The 2pσ level of FH⁹⁺ at R = 2 bohr

An electron in ℝ³ has H = −½Δ − 9/r_A − 1/r_B in atomic units, with A and B fixed 2 apart. In ξ = (r_A+r_B)/2 and η = (r_B−r_A)/2, 2pσ has axial angular momentum m = 0, no node in ξ and one node in η. We enclose the 2pσ eigenvalue E.

Bounds are rounded outwards (lower ones down, upper ones up). Gaps and percentages come from the printed numbers, unless stated otherwise.

At R = 0 the level is the 2p state of charge 10, at −25/2. 1sσ and 2pσ never cross, so at large R they end at −81/2 (n = 1 on A) and −81/8 (n = 2 on A), 2pσ with parabolic numbers n₁ = 0, n₂ = 1. The multipole series −81/8 − 1/R − 1/(3R²) − 2/(27R³) estimates −10.7176, without proof.

With E = −(1/2)p², 2r_Ar_B(H−E) splits into
X = −∂(ξ²−1)∂ + p²(ξ²−1) − 20ξ on ξ > 1 and Y = −∂(1−η²)∂ + p²(1−η²) − 16η on |η| < 1.
Let α be X's lowest eigenvalue, and β Y's second. Both grow with p, and they cancel at the p of 2pσ. So any p and λ with α ≥ λ ≥ −β prove E ≥ −(1/2)p², and the reverse inequalities prove the reverse.

For a lower bound take p = 4.65 and λ = −12, and put ν = 20/2p = 200/93 and x = 9.3(ξ−1). Expand in Laguerre functions, f = e^(−x/2) Σ cₖLₖ(x). X is the diagonal 18.6(k+1/2) − ν(ν−1) − 20, plus D†D with D = x d/dx + x/2 − 107/93. D†D is a sum of squares that link neighbouring k. Dropping the squares that reach k ≥ 2 can only lower X + 12. It leaves a diagonal tail ≥ 36.0 and this form, exact in the proof and rounded here:
−1.174c₀² + 17.43c₁² + (1.151c₀ + c₁)².
Gaussian elimination, here and below on the exact form, gives the pivots 0.149 (c₀), 9.57 (c₁). Each negative one counts an eigenvalue under λ, and with no negative pivot, α ≥ −12.

On series Σ (2l+1)uₗPₗ(η) of Legendre polynomials, Y − 12 has the form Σ [(2l+1)(l²+l−28)uₗ² + 16(l+1)(uₗ−uₗ₊₁)² + 21.6225(l+1)(l+2)(uₗ−uₗ₊₂)²/(2l+3)]. Dropping the squares that reach l ≥ 9 leaves a tail ≥ 62 and this symmetric 9×9 band matrix:
l | diagonal | to l+1 | to l+2 | pivot
0 | 2.415 | −16 | −14.42 | 2.42
1 | −4.053 | −32 | −25.95 | −110
2 | 21.48 | −48 | −37.07 | 83.2
3 | 74.00 | −64 | −48.05 | 76.2
4 | 168.0 | −80 | −58.97 | 83.5
5 | 315.9 | −96 | −69.86 | 97.4
6 | 529.7 | −112 | −80.72 | 139
7 | 729.9 | −128 | – | 249
8 | 956.7 | – | – | 617
With one negative pivot, β ≥ 12 and E ≥ −(1/2)(4.65)² ≥ −10.82.

For an upper bound keep every square, but set the coefficients with k ≥ 2 or l ≥ 9 to zero, which can only raise α and β. At p = 4.62, λ = −11.95 and ν = 500/231, X + 11.95 gives
−1.331c₀² + 17.15c₁² + (1.165c₀ + c₁)² + (0.1645c₁)²,
which is about −0.67 at (c₀, c₁) = (9, −1), so α < −11.95. Y − 11.95 gives Σ [(2l+1)(l²+l−27.95)uₗ² + 16(l+1)(uₗ−uₗ₊₁)² + 21.3444(l+1)(l+2)(uₗ−uₗ₊₂)²/(2l+3)]:
l | diagonal | to l+1 | to l+2 | pivot
0 | 2.280 | −16 | −14.23 | 2.28
1 | −4.237 | −32 | −25.61 | −117
2 | 21.07 | −48 | −36.59 | 81.5
3 | 73.40 | −64 | −47.43 | 74.6
4 | 167.3 | −80 | −58.21 | 80.3
5 | 314.9 | −96 | −68.96 | 86.6
6 | 528.5 | −112 | −79.69 | 80.4
7 | 820.1 | −128 | – | −83.5
8 | 1202 | – | – | 2914
With 2 negative pivots, β < 11.95 and E < −10.67.

Keeping N Laguerre and L Legendre terms, and tuning p, gives these bounds on E. The spreads are the distances between the two bounds on α, and on β, at the true p.
N | L | α spread | β spread | lower | upper | gap/(−E) | time
0 | 0 | – | – | −143 | none | – | 5 ms
2 | 3 | 0.0001 | 26 | −71.1 | −6.6 | 602% | 10 ms
2 | 5 | 0.0001 | 6 | −13.6 | −9.6 | 37% | 9 ms
2 | 7 | 0.0001 | 0.9 | −11.30 | −10.64 | 6.2% | 9 ms
2 | 9 | 0.0001 | 0.02 | −10.733 | −10.719 | 0.13% | 9 ms
2 | 11 | 0.0001 | 0.0001 | −10.72030 | −10.72014 | 0.0015% | 10 ms
3 | 13 | 2×10⁻⁷ | 4×10⁻⁷ | −10.72015443 | −10.72015403 | 3.7×10⁻⁶% | 8 ms
The first row, with no squares, solves 2p + 10/p − 100/p² = 34. With long cuts but one whole group of squares omitted, the bound is −53.3 without p²(1−η²) (397% too low), −43.1 without 16(1−η) (302% too low) and −11.45 without D†D (6.8% too low). The estimate −10.7176 was 0.024% too high.

Uncertified, the eigenfunctions of X and Y for 2pσ have ⟨ξ⟩ = 1.123, ⟨ξ²⟩ = 1.275, ⟨η⟩ = 0.649 and ⟨η²⟩ = 0.483. So ⟨1/r_A⟩ = (1.123 + 0.649)/(1.275 − 0.483) = 2.24, ⟨1/r_B⟩ = (1.123 − 0.649)/(1.275 − 0.483) = 0.598. Their unrounded values give ⟨−½Δ⟩ = 10.0 and, by the virial theorem, dE/dR = 0.35.

Changing the number of η nodes from 1, cuts that reach a gap of 0.01% before rounding give:
level | ξ, η nodes | p | N | L | E
1sσ | 0, 0 | 9.1 | 2 | 12 | [−41.002, −40.999]
2pσ | 0, 1 | 4.6 | 2 | 11 | [−10.721, −10.720]
3dσ | 0, 2 | 3.3 | 3 | 10 | [−5.4662, −5.4659]
4fσ | 0, 3 | 2.7 | 4 | 10 | [−3.6111, −3.6110]
5gσ | 0, 4 | 2.1 | 5 | 10 | [−2.1191, −2.1189]